H₂⁺ in a hard spheroid

Let r₁ and r₂ be the distances from z = −0.25 and z = 0.25 on the axis. An electron is kept to r₁ + r₂ < 1.5, with ψ = 0 on the boundary and H = −½∇² − 1/r₁ − 1/r₂, in atomic units. Enclose E, the lowest level with L_z = 1, in the 3D continuum.

Bounds are rounded outwards (lower ones down, upper ones up), as are the least and greatest ratios before they are added. Gaps come from the printed numbers.

Removing the wall and merging the charges gives E ≥ −1/2.

With ξ, η = (r₁ ± r₂)/0.5 and ψ = (x + iy) f(ξ)g(η), 2r₁r₂(H − ε)ψ/ψ = α(ξ) + β(η), where
  αf = (1 − ξ²)f″ − 4ξf′ − (0.125εξ² + ξ)f,
  βg = (η² − 1)g″ + 4ηg′ + 0.125εη²g.
For positive f and g that vanish at the wall, min α + min β ≥ 0 proves E ≥ ε, and max α + max β ≤ 0 proves E ≤ ε, since (H − ε)ψ/ψ then has one sign (Barta). Put ξ = 1 + 2t in f and η = 1 − 2t in g, with derivatives in t from now on. When a quotient's numerator and denominator are expanded in t^j(1 − t)^(n − j), it is a weighted mean of the ratios of their coefficients.

At ε = 14.8:
  αf = −(t + t²)f″ − (2 + 4t)f′ − (2.85 + 9.4t + 7.4t²)f, and a finite α needs f″(1) = −3f′(1),
  f = (1 − t)(23 − 6t − 12t² + 5t³) = 23 − 29t − 6t² + 17t³ − 5t⁴,
  α = (−7.55 + 10.9t − 13.6t² + 2.95t³ + 41.8t⁴ − 37t⁵)/(23 − 6t − 12t² + 5t³),
  with ratios −7.55/23 ≈ −0.3283, −26.85/109 ≈ −0.2463, −45.5/194 ≈ −0.2345, −47.95/163 ≈ −0.2942, 12.75/65 ≈ 0.1962, −2.5/10 ≈ −0.2500.
  βg = −(t − t²)g″ − (2 − 4t)g′ + (1.85 − 7.4t + 7.4t²)g,
  g = 8 + 6t − 5t² − t³ − 2t⁴ + 3t⁵ − t⁶,
  β = (2.8 + 5.9t − 32.45t² + 101.55t³ − 179.3t⁴ + 174.95t⁵ − 92.85t⁶ + 29.6t⁷ − 7.4t⁸)/(8 + 6t − 5t² − t³ − 2t⁴ + 3t⁵ − t⁶),
  with ratios 2.8/8 ≈ 0.3500, 28.3/70 ≈ 0.4043, 87.25/261 ≈ 0.3343, 187.55/543 ≈ 0.3454, 244.2/688 ≈ 0.3549, 187.55/543 ≈ 0.3454, 87.25/261 ≈ 0.3343, 28.3/70 ≈ 0.4043, 2.8/8 ≈ 0.3500.
Since −0.329 + 0.334 > 0, E ≥ 14.8.

At ε = 15.3:
  αf = −(t + t²)f″ − (2 + 4t)f′ − (2.9125 + 9.65t + 7.65t²)f,
  f = (1 − t)(32 − 8t − 16t² + 4t³ + 3t⁴ − t⁵) = 32 − 40t − 8t² + 20t³ − t⁴ − 4t⁵ + t⁶,
  α = (−13.2 + 2.5t + 7t² − 8.05t³ + 11.0625t⁴ − 2.6375t⁵ − 13.3t⁶ + 7.65t⁷)/(32 − 8t − 16t² + 4t³ + 3t⁴ − t⁵),
  with ratios −13.2/32 ≈ −0.413, −89.9/216 ≈ −0.416, −255.2/608 ≈ −0.420, −397.55/924 ≈ −0.430, −363.1375/819 ≈ −0.443, −187.45/424 ≈ −0.442, −59.9875/119 ≈ −0.504, −8.975/14 ≈ −0.641.
  βg = −(t − t²)g″ − (2 − 4t)g′ + (1.9125 − 7.65t + 7.65t²)g,
  g = 5 + 4t − 3t² − 2t³ + t⁴,
  β = (1.5625 + 3.4t − 4.0875t² − 6.275t³ + 22.2625t⁴ − 22.95t⁵ + 7.65t⁶)/(5 + 4t − 3t² − 2t³ + t⁴),
  with ratios 1.5625/5 ≈ 0.313, 12.775/34 ≈ 0.376, 36.35/92 ≈ 0.395, 42.625/126 ≈ 0.338, 36.35/92 ≈ 0.395, 12.775/34 ≈ 0.376, 1.5625/5 ≈ 0.313.
Since −0.41 + 0.40 < 0, E ≤ 15.3.

Polynomials fitted to flatten α and β do better, and are checked exactly. Numerical solutions guide the fits and each ε. The ranges are taken at ε ≈ E, and gaps are relative to the rise 15.6 above the free level for charge 2.
degree | range of α | range of β | lower | upper | relative gap | seconds
2 | 3.7 | 0.088 | 13 | 25 | 0.77 | 0.09
3 | 1.7 | 0.088 | 12.9 | 21.4 | 0.54 | 0.2
4 | 0.10 | 0.0015 | 14.98 | 15.28 | 0.019 | 0.1
6 | 0.0014 | 1.3e-5 | 15.1261 | 15.1302 | 2.6e-4 | 0.1
8 | 1.8e-5 | 6.9e-8 | 15.128115 | 15.128165 | 3.2e-6 | 0.1
11 | 6.4e-8 | 2.5e-10 | 15.12814012 | 15.12814030 | 1.2e-8 | 0.2
15 | 8.2e-11 | 2.1e-15 | 15.12814020737 | 15.12814020760 | 1.5e-11 | 0.2
α and β approach the separation constants −0.3626 and 0.3626 (uncertified).

Varying the wall's ξ:
wall's ξ | lower | upper
2.4 | 27.23143 | 27.23144
3 | 15.12814 | 15.12815
3.8 | 8.08769 | 8.08770
4.6 | 4.76292 | 4.76293